A sum of squares for a Heisenberg magnet on an infinite decorated chain of three sites per cell

Site i has spin sᵢ and spin vector Sᵢ (ħ = 1). H is the sum of h over all shifts of the site numbers by multiples of 3. Enclose the ground-state energy per cell, e₀, for
  (a) h = S₁·S₂ + 3S₁·S₃ + S₂·S₅ + S₂·S₆, with all spins 1/2
  (b) h = S₁·S₂ + 2S₁·S₃ + 2S₂·S₅ + S₂·S₆, with all spins 1/2

(a) The aim is to write the energy as a constant plus squares A†A, whose means cannot be negative. Write [i j] for 4Sᵢ·Sⱼ. For spins ½, [i j]² = 3 − 2[i j] and [i j][j k] + [j k][i j] = 2[i k]. H is unchanged by shifts. Average the ground state over them, and write ≃ between operators that then have equal means. Let K = 4h = [1 2] + 3[1 3] + [2 5] + [2 6], and take
  A₁ = 7 − [2 4] + [4 5] + 2[4 6]
    A₁² = 67 − 16[2 4] + 12[4 5] + 20[4 6] − 2[2 5] − 4[2 6] + 4[5 6] ≃ 67 − 16[2 4] + 12[1 2] + 20[1 3] − 2[2 5] − 4[2 6] + 4[2 3]
  A₂ = 3 + [2 4] + [2 6] + [4 6]
    A₂² = 18 + 6[2 4] + 6[2 6] + 6[4 6] ≃ 18 + 6[2 4] + 6[2 6] + 6[1 3]
  A₃ = 4 + [2 5] + [5 8]
    A₃² = 22 + 6[2 5] + 6[5 8] + 2[2 8] ≃ 22 + 12[2 5] + 2[2 8]
Let W = 6A₁² + 16A₂² + 7A₃², and compare it with the energy term by term:
operator | coefficient in W | in 72K
[1 2] | 6·12 = 72 | 72
[1 3] | 6·20 + 16·6 = 216 | 216
[2 5] | 6·(−2) + 7·12 = 72 | 72
[2 6] | 6·(−4) + 16·6 = 72 | 72
[2 4] | 6·(−16) + 16·6 = 0 | 0
[2 3] | 6·4 = 24 | 0
[2 8] | 7·2 = 14 | 0
1 | 6·67 + 16·18 + 7·22 = 844 | 0
So 72K ≃ W − 844 − 24[2 3] − 14[2 8]. As ⟨W⟩ ≥ 0 and each bracket is −3 or 1, 4e₀ ≥ (−844 − 24 − 14)/72 = −49/4 = −12.25.

For an upper bound, take the state, repeated every six sites, with
  the singlets S₁·S₃ = S₂·S₅ = S₄·S₆ = −3/4
A bond between separate factors of the state gives ⟨Sᵢᶻ⟩⟨Sⱼᶻ⟩. Two cells give e₀ ≤ [3·(−3/4) − 3/4 + 3·(−3/4)]/2 = −21/8 = −2.625.

Hence −3.0625 ≤ e₀ ≤ −2.625, a gap of 17% of the trial energy's depth below the spectrum's mean (at 0). A ring of 12 sites gives −2.926 (uncertified).

(b) Average as before. Let K = 4h = [1 2] + 2[1 3] + 2[2 5] + [2 6], and take
  A₁ = 6 + [2 6] + 2[4 6]
    A₁² = 51 + 10[2 6] + 16[4 6] + 4[2 4] ≃ 51 + 10[2 6] + 16[1 3] + 4[2 4]
  A₂ = 2[2 4] + [2 6]
    A₂² = 15 − 8[2 4] + 4[4 6] − 2[2 6] ≃ 15 − 8[2 4] + 4[1 3] − 2[2 6]
  A₃ = 5 + [2 5] + [4 5] + [5 8]
    A₃² = 34 + 8[2 5] + 8[4 5] + 8[5 8] + 2[2 4] + 2[2 8] + 2[4 8] ≃ 34 + 16[2 5] + 8[1 2] + 2[2 4] + 2[2 8] + 2[1 5]
Let W = 8A₁² + 4A₂² + 9A₃²:
operator | in W | in 72K
[1 2] | 9·8 = 72 | 72
[1 3] | 8·16 + 4·4 = 144 | 144
[2 5] | 9·16 = 144 | 144
[2 6] | 8·10 + 4·(−2) = 72 | 72
[2 4] | 8·4 + 4·(−8) + 9·2 = 18 | 0
[2 8] | 9·2 = 18 | 0
[1 5] | 9·2 = 18 | 0
1 | 8·51 + 4·15 + 9·34 = 774 | 0
So 72K ≃ W − 774 − 18[2 4] − 18[2 8] − 18[1 5]. Thus 4e₀ ≥ (−774 − 18 − 18 − 18)/72 = −23/2 = −11.5.

For an upper bound, take the state, repeated every six sites, with
  the singlets S₁·S₃ = S₂·S₅ = S₄·S₆ = −3/4
Two cells give e₀ ≤ [2·(−3/4) + 2·(−3/4) + 2·(−3/4)]/2 = −9/4 = −2.25.

Hence −2.875 ≤ e₀ ≤ −2.25, a gap of 28% of the trial energy's depth below the spectrum's mean (at 0). A ring of 12 sites gives −2.671.